Rotating before bounding: the transverse-field Ising model on a triangle with a tail

Each site has a spin ½ with Pauli matrices X, Y, Z, and a string is a product of these. Enclose the lowest eigenvalue E₀ of
  (a) H = −2Z₁Z₂ − 3Z₁Z₃ − 2Z₂Z₃ − Z₃Z₄ − 3X₁ − X₂ − X₃ − 5X₄
  (b) H = −3Z₁Z₂ − 2Z₁Z₃ − Z₂Z₃ − 2Z₃Z₄ − 2X₁ − 2X₂ − 2X₃ − 2X₄
  (c) H = −3Z₁Z₂ − 2Z₁Z₃ − 2Z₂Z₃ + Z₃Z₄ − X₁ − X₂ − 4X₃ − 4X₄

Bounds, including intermediate ones, are rounded outwards (lower ones down, upper ones up). Percentages come from the rounded numbers as printed.

(a) A sum Σ aP of mutually anticommuting strings squares to Σ a², so it is at least −√(Σ a²). Splitting the terms into such groups,
  −3X₁ − 3Z₁Z₃ ≥ −√(9 + 9) = −3√2
  −X₂ − 2Z₁Z₂ ≥ −√(1 + 4) = −√5
  −X₃ − 2Z₂Z₃ ≥ −√(1 + 4) = −√5
  −5X₄ − Z₃Z₄ ≥ −√(25 + 1) = −√26
and E₀ ≥ −3√2 − 2√5 − √26 ≥ −13.8138.

A unitary U = exp(iθG/2) keeps the spectrum but changes this bound, so G and θ can be chosen to improve it. A string P that anticommutes with G becomes U†PU = cP + i·sPG, where c = cos θ and s = sin θ. G = Y₁Z₃ with c = 0.6, s = −0.8 sends
  −2Z₁Z₂ → −1.2Z₁Z₂ + 1.6X₁Z₂Z₃, −3Z₁Z₃ → −1.8Z₁Z₃ + 2.4X₁, −3X₁ → −1.8X₁ − 2.4Z₁Z₃, −X₃ → −0.6X₃ + 0.8Y₁Y₃
and gives H′ = −1.2Z₁Z₂ + 1.6X₁Z₂Z₃ − 4.2Z₁Z₃ + 0.6X₁ − 2Z₂Z₃ − Z₃Z₄ − X₂ − 0.6X₃ + 0.8Y₁Y₃ − 5X₄.

Grouping again,
  0.6X₁ − 1.2Z₁Z₂ + 0.8Y₁Y₃ ≥ −1.563
  −X₂ − 2Z₂Z₃ ≥ −2.237
  −0.6X₃ − 4.2Z₁Z₃ + 1.6X₁Z₂Z₃ ≥ −4.535
  −5X₄ − Z₃Z₄ ≥ −5.1
so E₀ ≥ −13.435.

For an upper bound, use the original H and take these blocks side by side (unnormalized, with Z = 1 on ↑):
  7|↑↑↑⟩ + |↑↑↓⟩ + |↑↓↑⟩ + |↑↓↓⟩ + 2|↓↑↑⟩ + |↓↑↓⟩ + |↓↓↑⟩ + 4|↓↓↓⟩ on sites 1, 2 and 3, with ⟨X₁⟩ = 20/37, ⟨X₂⟩ = ⟨X₃⟩ = 14/37, ⟨Z₃⟩ = 18/37, ⟨Z₁Z₂⟩ = ⟨Z₁Z₃⟩ = 30/37, ⟨Z₂Z₃⟩ = 33/37
  |↑⟩ + |↓⟩ on site 4, with ⟨X₄⟩ = 1, ⟨Z₄⟩ = 0
A term's mean is the product of its parts' means in the blocks. This gives ⟨H⟩ = −2·(30/37) − 3·(30/37) − 2·(33/37) − 3·(20/37) − 14/37 − 14/37 − 5 = −489/37 ≤ −13.2162.

Hence −13.435 ≤ E₀ ≤ −13.2162, a gap of 1.7% of the trial energy's depth below the spectrum's mean (at 0). Numerically (uncertified) E₀ ≈ −13.3510, so the upper bound has 62% of the slack.

(b) Grouping the terms,
  −2X₁ − 3Z₁Z₂ ≥ −√(4 + 9) = −√13
  −2X₂ − Z₂Z₃ ≥ −√(4 + 1) = −√5
  −2X₃ − 2Z₁Z₃ ≥ −√(4 + 4) = −2√2
  −2X₄ − 2Z₃Z₄ ≥ −√(4 + 4) = −2√2
and E₀ ≥ −4√2 − √5 − √13 ≥ −11.4985.

G = Z₁Y₂ with c = 0.6, s = 0.8 sends
  −3Z₁Z₂ → −1.8Z₁Z₂ − 2.4X₂, −Z₂Z₃ → −0.6Z₂Z₃ − 0.8Z₁X₂Z₃, −2X₁ → −1.2X₁ − 1.6Y₁Y₂, −2X₂ → −1.2X₂ + 1.6Z₁Z₂
and gives H′ = −0.2Z₁Z₂ − 3.6X₂ − 2Z₁Z₃ − 0.6Z₂Z₃ − 0.8Z₁X₂Z₃ − 2Z₃Z₄ − 1.2X₁ − 1.6Y₁Y₂ − 2X₃ − 2X₄.

Grouping again,
  −1.2X₁ − 0.2Z₁Z₂ − 0.8Z₁X₂Z₃ ≥ −1.457
  −3.6X₂ − 1.6Y₁Y₂ − 0.6Z₂Z₃ ≥ −3.985
  −2X₃ − 2Z₁Z₃ ≥ −2.829
  −2X₄ − 2Z₃Z₄ ≥ −2.829
so E₀ ≥ −11.1.

For an upper bound, use the original H and start from the state with X₁ = X₂ = X₃ = X₄ = 1. Apply U in turn for
  G = Z₁Y₂, c₁ = 4/5, s₁ = 3/5
  G = Z₁Y₃, c₂ = 4/5, s₂ = 3/5
  G = Z₃Y₄, c₃ = 15/17, s₃ = 8/17
  G = Y₂Z₃, c₄ = 24/25, s₄ = 7/25
Only products of the fixed strings have nonzero means in the starting state, so ⟨Z₁Z₂⟩ = s₁c₄ + c₁s₂s₄ = 444/625, ⟨Z₁Z₃⟩ = s₂ = 3/5, ⟨Z₂Z₃⟩ = s₁s₂c₄ + c₁s₄ = 356/625, ⟨Z₃Z₄⟩ = s₃ = 8/17, ⟨X₁⟩ = c₁c₂ = 16/25, ⟨X₂⟩ = c₁c₄ − s₁s₂s₄ = 417/625, ⟨X₃⟩ = c₂c₃c₄ = 288/425, ⟨X₄⟩ = c₃ = 15/17. This gives ⟨H⟩ = −3·(444/625) − 2·(3/5) − 356/625 − 2·(8/17) − 2·(16/25) − 2·(417/625) − 2·(288/425) − 2·(15/17) ≤ −10.5763.

Hence −11.1 ≤ E₀ ≤ −10.5763, a gap of 5.0% of the trial energy's depth below the spectrum's mean (at 0). Numerically E₀ ≈ −10.6499, so the lower bound has 86% of the slack.

(c) Grouping the terms,
  −X₁ − 3Z₁Z₂ ≥ −√(1 + 9) = −√10
  −X₂ − 2Z₂Z₃ ≥ −√(1 + 4) = −√5
  −4X₃ − 2Z₁Z₃ ≥ −√(16 + 4) = −2√5
  −4X₄ + Z₃Z₄ ≥ −√(16 + 1) = −√17
and E₀ ≥ −3√5 − √10 − √17 ≥ −13.9936.

G = Z₁Y₃ with c = 0.96, s = 0.28 sends
  −2Z₁Z₃ → −1.92Z₁Z₃ − 0.56X₃, −2Z₂Z₃ → −1.92Z₂Z₃ − 0.56Z₁Z₂X₃, Z₃Z₄ → 0.96Z₃Z₄ + 0.28Z₁X₃Z₄, −X₁ → −0.96X₁ − 0.28Y₁Y₃, −4X₃ → −3.84X₃ + 1.12Z₁Z₃
and gives H′ = −3Z₁Z₂ − 0.8Z₁Z₃ − 4.4X₃ − 1.92Z₂Z₃ − 0.56Z₁Z₂X₃ + 0.96Z₃Z₄ + 0.28Z₁X₃Z₄ − 0.96X₁ − 0.28Y₁Y₃ − X₂ − 4X₄.

Grouping again,
  −0.96X₁ − 0.56Z₁Z₂X₃ − 0.8Z₁Z₃ ≥ −1.37
  −X₂ − 3Z₁Z₂ ≥ −3.163
  −4.4X₃ − 1.92Z₂Z₃ − 0.28Y₁Y₃ ≥ −4.809
  −4X₄ + 0.28Z₁X₃Z₄ + 0.96Z₃Z₄ ≥ −4.124
so E₀ ≥ −13.466.

For an upper bound, use the original H and take these blocks side by side:
  5|↑↑↑⟩ + 2|↑↑↓⟩ + |↑↓↑⟩ + |↑↓↓⟩ + |↓↑↑⟩ + |↓↑↓⟩ + 2|↓↓↑⟩ + 5|↓↓↓⟩ on sites 1, 2 and 3, with ⟨X₁⟩ = ⟨X₂⟩ = 14/31, ⟨X₃⟩ = 22/31, ⟨Z₃⟩ = 0, ⟨Z₁Z₂⟩ = 27/31, ⟨Z₁Z₃⟩ = ⟨Z₂Z₃⟩ = 21/31
  |↑⟩ + |↓⟩ on site 4, with ⟨X₄⟩ = 1, ⟨Z₄⟩ = 0
This gives ⟨H⟩ = −3·(27/31) − 2·(21/31) − 2·(21/31) − 14/31 − 14/31 − 4·(22/31) − 4 = −405/31 ≤ −13.0645.

Hence −13.466 ≤ E₀ ≤ −13.0645, a gap of 3.1% of the trial energy's depth below the spectrum's mean (at 0). Numerically E₀ ≈ −13.1660, so the lower bound has 75% of the slack.